Seven impenetrable particles of unequal masses

Point particles of masses 2, 1, 1, 2, 4, 2 and 2 keep that order in a hard box of length 1. H = −Σ(1/mᵢ)∂ᵢ², and ψ vanishes at every contact, so this is a billiard in a 7-simplex. Bound its ground energy E, in units of π².

Bounds are rounded outwards (lower ones down, upper ones up). Percentages come from the printed bounds.

Equal masses m are free fermions with E = 140/m, and adding mass lowers E, so 35 ≤ E ≤ 140.

Let s₀, …, s₇ be the gaps. Their product φ is positive, and its local energy Hφ/φ, whose minimum is a lower bound (Barta), is 1/(s₀s₁) + 2/(s₁s₂) + 2/(s₂s₃) + 1/(s₃s₄) + 1/(2s₄s₅) + 1/(s₅s₆) + 1/(s₆s₇). Apply AM–GM with the weights (8, 7, 8, 6, 4, 6, 8)/47. The resulting monomial is least at s = (8, 15, 15, 14, 10, 10, 14, 8)/94, so π²E ≥ 8×47³/(7⁷·8²⁴·10²⁰·12¹²·14²⁸·15³⁰·16²⁰)^(1/47), or E ≥ 49.10.

Dropping the kinetic energy of every (k + 1)-th particle turns it into a wall that may stand anywhere. A block between walls costs e/length², and by Hölder the blocks together cost at least (Σ∛e)³. Unequal blocks are triangles and tetrahedra, certified by finite elements. Their e and all cube roots are rounded down.

k | frozen particles | blocks' masses and e | cost
1 | 1, 3, 5, 7 | (1) 1; (2) 1/2; (2) 1/2 | (1 + 0.793 + 0.793)³ ≥ 17.29
1 | 2, 4, 6 | (2) 1/2; (1) 1; (4) 1/4; (2) 1/2 | (0.793 + 1 + 0.629 + 0.793)³ ≥ 33.23
2 | 1, 4, 7 | (1, 1) 5; (4, 2) 1.821 | (1.709 + 1.221)³ ≥ 25.15
2 | 2, 5 | (2) 1/2; (1, 2) 3.643; (2, 2) 5/2 | (0.793 + 1.538 + 1.357)³ ≥ 50.16
2 | 3, 6 | (2, 1) 3.643; (2, 4) 1.821; (2) 1/2 | (1.538 + 1.221 + 0.793)³ ≥ 44.81
3 | 1, 5 | (1, 1, 2) 11.25; (2, 2) 5/2 | (2.240 + 1.357)³ ≥ 46.53
3 | 2, 6 | (2) 1/2; (1, 2, 4) 7.518; (2) 1/2 | (0.793 + 1.958 + 0.793)³ ≥ 44.51
3 | 3, 7 | (2, 1) 3.643; (2, 4, 2) 5.861 | (1.538 + 1.802)³ ≥ 37.25
3 | 4 | (2, 1, 1) 11.25; (4, 2, 2) 5.629 | (2.240 + 1.778)³ ≥ 64.86

Each particle moves in k of its k + 1 rows, so E ≥ 17.29 + 33.23 ≥ 50.52, E ≥ (25.15 + 50.16 + 44.81)/2 ≥ 60.06 and E ≥ (46.53 + 44.51 + 37.25 + 64.86)/3 ≥ 64.38. From above, try Πsᵃ, with a power a for each gap.

gap | adjacent Σ1/m | a | Σ(1/m)/(2a − 1) | mean s
s₀ | 1/2 | 5/4 | 1/3 | 3.5/31.5 = 0.111
s₁ | 1/2 + 1 = 3/2 | 7/4 | 3/5 | 4.5/31.5 = 0.143
s₂ | 1 + 1 = 2 | 7/4 | 4/5 | 4.5/31.5 = 0.143
s₃ | 1 + 1/2 = 3/2 | 7/4 | 3/5 | 4.5/31.5 = 0.143
s₄ | 1/2 + 1/4 = 3/4 | 5/4 | 1/2 | 3.5/31.5 = 0.111
s₅ | 1/4 + 1/2 = 3/4 | 5/4 | 1/2 | 3.5/31.5 = 0.111
s₆ | 1/2 + 1/2 = 1 | 3/2 | 1/2 | 4/31.5 = 0.127
s₇ | 1/2 | 5/4 | 1/3 | 3.5/31.5 = 0.111

With Σ(2a + 1) = 31.5 and the fourth column's sum, Dirichlet's integral gives π²E ≤ 30.5×29.5×(25/6)/4. A polynomial factor improves on it:

degree | terms | E ≤ | excess over 64.86 | time
0 | 1 | 94.97 | 46% | 6 ms
1 | 8 | 93.42 | 44% | 7 ms
2 | 36 | 87.16 | 34% | 9 ms
3 | 120 | 85.26 | 31% | 30 ms

So 64.86 ≤ E ≤ 85.26, where the lower bound is the cost of freezing particle 4, since each row is a bound by itself. The last trial state has the mean gaps (0.100, 0.145, 0.158, 0.146, 0.115, 0.113, 0.124, 0.099).